Delsarte–Yudin bounds for 25 particles on the sphere S² with the softened repulsion 1/(r² + 0.15)

N = 25 classical particles lie on the unit sphere in ℝ³, and r is the chord between two. The energy E sums 1/(r² + 0.15) over all 300 pairs, and E₀ is its minimum.

Bounds are rounded outwards (lower ones down, upper ones up). Gaps come from the printed bounds, and shares of the gap are rounded so that they add up.

With t = x·y = 1 − r²/2, a pair has f(t) = 1/(2.15 − 2t). The zonal polynomials of S² are P₁ = t, P₂ = (3t² − 1)/2, P₃ = (5t³ − 3t)/2, P₄ = (35t⁴ − 30t² + 3)/8, P₅ = (63t⁵ − 70t³ + 15t)/8, P₆ = (231t⁶ − 315t⁴ + 105t² − 5)/16, P₇ = (429t⁷ − 693t⁵ + 315t³ − 35t)/16, … By the addition theorem, each structure factor S_k = 1 + (2/25) Σ_pairs P_k(t) is a sum of squares. For h = Σ c_k P_k,
E = 312.5 c₀ − 12.5 h(1) + Σ_pairs (f − h) + 12.5 Σ_(k≥1) c_k S_k,
so E₀ ≥ 312.5 c₀ − 12.5 h(1) if h ≤ f and c₁, c₂, … ≥ 0.

Where should h touch f? The uniform moments are ⟨t^j⟩ = 0, 1/3, 0, 1/5, 0, 1/7, 0, 1/9, … If S₁ to S_m vanished, a particle's 24 partners would have Σ t^j = 25⟨t^j⟩ − 1 = −1, 22/3, −1, 4, −1, 18/7, −1, 16/9, … up to j = m. Rule m, the Gauss or Radau quadrature for these sums, puts w partners at each root t of a polynomial. As f's derivatives are nonnegative, its Hermite interpolant there is an h ≤ f. Each has c_k ≥ 0, and proves E₀ ≥ 12.5 Σ w f. The last column is the rule's own 1 + Σ w P_(m+1)(t), which no real configuration can make negative. All entries are calculated from the unrounded t and w.
m | polynomial | t (w) | f(t) | lower bound | S_(m+1)
1 | 24t + 1 | −1/24 (24) | 0.4478 | 134.3 | −11
2 | (t + 1)(69t − 19) | −1 (5.97), 0.275 (18.03) | 0.2410, 0.6253 | 158.9 | −11
3 | 63t² + 6t − 19 | −0.599 (11.87), 0.504 (12.13) | 0.2987, 0.8751 | 176.9 | −7.4
4 | (t + 1)(95t² − 26t − 19) | −1 (2.61), −0.331 (12.1), 0.605 (9.29) | 0.2410, 0.3557, 1.063 | 185.06 | −7.2
5 | 80t³ + 15t² − 42t − 3 | −0.791 (6.44), −0.070 (10.4), 0.674 (7.16) | 0.2679, 0.4366, 1.247 | 189.90 | −4.6
6 | (t + 1)(91t³ − 15t² − 39t + 3) | −1 (1.41), −0.617 (7.44), 0.076 (9.04), 0.706 (6.11) | 0.2410, 0.2956, 0.5004, 1.354 | 191.71 | −3.4
7 | 63t⁴ + 28t³ − 42t² − 12t + 3 | −0.886 (3.59), −0.446 (7.03), 0.167 (7.8), 0.720 (5.58) | 0.2550, 0.3287, 0.5508, 1.410 | 192.349 | 0
The rule for m = 8 is the same. Rule 7 has S₉ = 7.7, S₁₀ = 1.5, S₁₁ = −2.4, S₁₂ = 0.96, S₁₃ = −0.046.

For an explicit h of degree 7, round the nodes to −0.9, −0.9, −0.4, −0.4, 0.2, 0.2, 0.7, 0.7 (doubled where h is tangent). Calculated unrounded and shown to 5 decimals, f's divided differences are
order 0: 0.25316, 0.25316, 0.33898, 0.33898, 0.57143, 0.57143, 1.33333, 1.33333
order 1: 0.12818, 0.17164, 0.22982, 0.38741, 0.65306, 1.52381, 3.55556
order 2: 0.0869, 0.11636, 0.26265, 0.44275, 1.7415, 4.06349
order 3: 0.05892, 0.13299, 0.30017, 1.18068, 4.64399
order 4: 0.06734, 0.15199, 0.80046, 3.14847
order 5: 0.07695, 0.4053, 2.13455
order 6: 0.20521, 1.08079
order 7: 0.54723
h = 0.25316 + 0.12818(t + 0.9) + 0.0869(t + 0.9)² + 0.05892(t + 0.9)²(t + 0.4) + 0.06734(t + 0.9)²(t + 0.4)² + 0.07695(t + 0.9)²(t + 0.4)²(t − 0.2) + 0.20521(t + 0.9)²(t + 0.4)²(t − 0.2)² + 0.54723(t + 0.9)²(t + 0.4)²(t − 0.2)²(t − 0.7)
= 0.46382 + 0.43875t + 0.43225t² + 0.28471t³ + 0.04285t⁴ + 0.45728t⁵ + 1.02606t⁶ + 0.54723t⁷
= 0.76306 + 0.98796 P₁ + 0.80126 P₂ + 0.54928 P₃ + 0.32961 P₄ + 0.17032 P₅ + 0.07107 P₆ + 0.02041 P₇.
Here f − h = (t + 0.9)²(t + 0.4)²(t − 0.2)²(t − 0.7)² f⁽⁸⁾(ξ)/40320 ≥ 0, h(1) = 3.693 and E₀ ≥ 192.29.

Rule 7 violates S₁₁ ≥ 0. Linear programs go further, with h ≤ f proved in interval arithmetic.
degree | k > 7 held at S_k ≈ 0 | nearest shells t (w) with w ≥ 0.01, uncertified | lower bound | next S_k ≤ −0.002 (k ≤ 24) | seconds
11 | 11 | −0.273 (3.33), 0.19 (7.21), 0.722 (5.5) | 192.407 | S₁₂ = −1.1 | 0.04
12 | 11, 12 | −0.165 (2.43), 0.199 (6.86), 0.723 (5.48) | 192.412 | S₁₃ = −1.9 | 0.04
13 | 11, 12, 13 | 0.061 (4.33), 0.267 (3.96), 0.725 (5.39) | 192.459 | S₁₅ = −0.0069 | 0.04
15 | 11, 12, 13, 15 | 0.061 (4.32), 0.267 (3.96), 0.725 (5.39) | 192.459 | S₂₀ = −0.018 | 0.04
24 | 11, 12, 13, 15, 20, 22 | 0.068 (4.15), 0.269 (3.87), 0.725 (5.39) | 192.460 | – | 0.06

The best of 1000 numerical descents has, numerically, the point group Cs and 15 kinds of site, with t from −0.969 to 0.772. Its verified energy gives 192.460 ≤ E₀ ≤ 192.753. Random positions average 249.02, so the correlation energy (the amount that the upper bound saves) is 56.27. Relative to the correlation energy, the gap is 104% at degree 1, 60% at 2, 28% at 3, 14% at 4, 5.1% at 5, 1.9% at 6, 0.72% at 7, 0.61% at 11, 0.61% at 12, 0.52% at 13, 0.52% at 15 and 0.52% at 24.

Of the remaining gap of 0.293, Σ (f − h) supplies 52.7% (all shares are uncertified, and from unrounded values). Here the trial's pairs are assigned to the relaxed optimum's nearest shell in t:
r | partners, relaxed | partners, trial | share of gap
0.742 | 5.39 | 5.6 | 42.5%
1.209 | 3.87 | 3.2 | 1.6%
1.365 | 4.15 | 3.12 | 0.1%
1.423 | 0.27 | 2.08 | 0.4%
1.682 | 5.13 | 4.24 | 1.5%
1.810 | 2.24 | 2.72 | 0.8%
1.910 | 0.060 | 0.96 | 0.2%
1.952 | 2.89 | 2.08 | 5.6%
The S_k supply 47.3%, with 15.2% from those that the next table leaves out. Forbidding P_k at degree 24 adds the last column to the relative gap. A 0 means zero within the solvers' tolerance.
k | c_k | relaxed S_k | trial S_k | share of gap | loss
1 | 0.999 | 0 | 1.1×10⁻⁸ | under 0.1% | 192%
2 | 0.815 | 0 | 6.8×10⁻⁵ | 0.2% | 92%
5 | 0.184 | 0 | 0.014 | 10.9% | 10%
6 | 0.0767 | 0 | 0.025 | 8.3% | 3.9%
7 | 0.0248 | 0 | 0.047 | 5.0% | 1.1%
8 | 0 | 0.90 | 1.5 | 0% | 0
9 | 0 | 5.9 | 4.8 | 0% | 0
10 | 0 | 1.2 | 0.95 | 0% | 0
11 | 0.00478 | 0 | 0.38 | 7.7% | 0.096%

No slack term can exceed the gap, so a ground state has every r ≥ 0.44 (by interval bounds on the last f − h; the trial's least is 0.676) and S₁ ≤ 0.293/(12.5c₁) ≤ 0.024, or |Σx| ≤ 0.78.